Freezing one spin at a time: a lower bound for a nine-site piece of the triangular lattice in the Hubbard model

The sites, with one orbital each, lie on a triangular grid:

 1   2   3   4
   5   6   7
 8   9

The 15 nearest-neighbour bonds are 1–2–3–4, 5–6–7, 8–9, 1–5, 2–5, 2–6, 3–6, 3–7, 4–7, 5–8, 5–9 and 6–9. The Hamiltonian is H = −t Σ hᵢⱼ + U Σ nᵢ↑nᵢ↓, where hᵢⱼ = Σσ (c†ᵢσ cⱼσ + h.c.) hops along a bond. Here t = 1 and U = 2, so energies are in units of t.

We bound E₀, the lowest energy of this finite lattice model with eight electrons, from below using only 9×9 matrices.

Bounds are rounded outwards (lower ones down, upper ones up), unless marked “about”. Gaps and percentages come from the printed numbers.

The one-electron levels are −3.701, −2.086, −1.022, −0.079, 0.617, 1, 1.375, 1.812 and 2.084, so eight free electrons close a shell below a gap of 0.696. Minimizing the one-body part and the interaction separately gives about −13.78. From above, the best determinant found gives −10.123 and a Lanczos vector of spin 0 over 15,876 determinants gives E₀ ≤ −10.607, a correlation energy of 0.484.

Every multiplet has a state with four electrons of each spin. Write H = H↑ + H↓, where H↑ has the up spins' one-body terms and half of the interaction. The down electrons don't move in H↑ (a Falicov–Kimball model), so its minimum is found by freezing them on four sites, raising those by 1, and filling the lowest four levels. H↓ has the same minimum. There are 126 patterns, and all were bounded in interval arithmetic in <0.01 s. These are the lowest eight and the highest two. A bond is cut if just one of its ends holds a frozen electron.

frozen on | equivalent patterns | bonds cut | moving electrons there | energy ≥
{3, 5, 7, 9} | 1 | 11 | 1.07 | −5.6347
{2, 3, 5, 7} | 1 | 10 | 1.07 | −5.6335
{2, 3, 7, 9} | 1 | 10 | 1.05 | −5.6200
{3, 5, 7, 8} | 1 | 10 | 1.10 | −5.5953
{2, 5, 7, 9} | 1 | 11 | 1.07 | −5.5926
{2, 3, 5, 9} | 1 | 10 | 1.09 | −5.5785
{2, 3, 7, 8} | 1 | 9 | 1.12 | −5.5534
{1, 3, 5, 7} | 1 | 10 | 1.14 | −5.5449
{1, 2, 4, 6} | 1 | 9 | 1.39 | −5.1158
{1, 4, 6, 9} | 1 | 10 | 1.30 | −5.0620

With {3, 5, 7, 9} frozen, the filled levels are −3.266, −1.513, −0.805 and −0.051, and the next is 0.963. No pattern cuts more than its 11 bonds. Before rounding, the filled levels add up to the table's first energy, so E₀ ≥ 2×(−5.6347) = −11.2694. That closes 79% of the distance from −13.78 to the upper bound and leaves 137% of the correlation energy.

Nothing yet makes the frozen and the moving electrons share one density, as the two spins do at Sᶻ = 0 in any multiplet. Adding Σ wᵢ(nᵢ↑ − nᵢ↓) to H↑ and subtracting it from H↓ leaves H unchanged, and keeps the halves mirror images. A moving electron now pays wᵢ and a frozen one −wᵢ. The table gives densities per spin and site for the pattern above, each rounded on its own, and tuned values of w, with w₁ = 0.

site | frozen | moving | trial state | w
1 | 0 | 0.61 | 0.51 | 0
2 | 0 | 0.43 | 0.45 | −0.07
3 | 1 | 0.26 | 0.36 | −0.18
4 | 0 | 0.68 | 0.51 | −0.04
5 | 1 | 0.28 | 0.39 | −0.16
6 | 0 | 0.59 | 0.50 | −0.03
7 | 1 | 0.25 | 0.38 | −0.18
8 | 0 | 0.61 | 0.46 | −0.11
9 | 1 | 0.29 | 0.44 | −0.1

lowest patterns now | bonds cut | filled levels' sum ≥ | Σw over the pattern | energy ≥
{2, 3, 7, 9} | 10 | −5.9354 | −0.53 | −5.4054
{1, 3, 4, 5} | 9 | −5.7837 | −0.38 | −5.4037
{1, 2, 3, 4} | 6 | −5.6937 | −0.29 | −5.4037
{1, 6, 7, 8} | 10 | −5.7224 | −0.32 | −5.4024
{2, 3, 4, 9} | 9 | −5.7921 | −0.39 | −5.4021
{1, 4, 6, 8} | 11 | −5.5817 | −0.18 | −5.4017

So E₀ ≥ 2×(−5.4054) = −10.8108, and the gap shrinks by 69%, to 42% of the correlation energy. For other U and electron numbers N the same steps give:

U | N | a lowest pattern at w = 0 | bonds cut | E₀ ≥ | with tuned w | E₀ ≤ (determinant)
−4 | 8 | {1, 4, 6, 8} | 11 | −24.245 | −23.653 | −22.181
0.5 | 8 | {3, 5, 7, 9} | 11 | −13.080 | −12.909 | −12.857
4 | 8 | {2, 3, 7, 9} | 10 | −9.498 | −9.123 | −7.248
8 | 8 | {2, 3, 7, 9} | 10 | −7.441 | −7.222 | −4.858
16 | 8 | {2, 4, 7, 9} | 10 | −5.791 | −5.634 | −3.355
2 | 2 | {4} | 2 | −7.357 | −7.163 | −7.105
2 | 4 | {1, 8} | 4 | −11.183 | −10.781 | −10.593
2 | 6 | {4, 6, 8} | 9 | −12.287 | −11.994 | −11.568
2 | 10 | {2, 3, 5, 6, 7} | 7 | −8.235 | −7.799 | −6.940
2 | 12 | {1, 2, 3, 5, 6, 9} | 5 | −3.951 | −3.117 | −2.456
2 | 14 | {2, 3, 5, 6, 7, 8, 9} | 4 | 2.410 | 2.847 | 3.244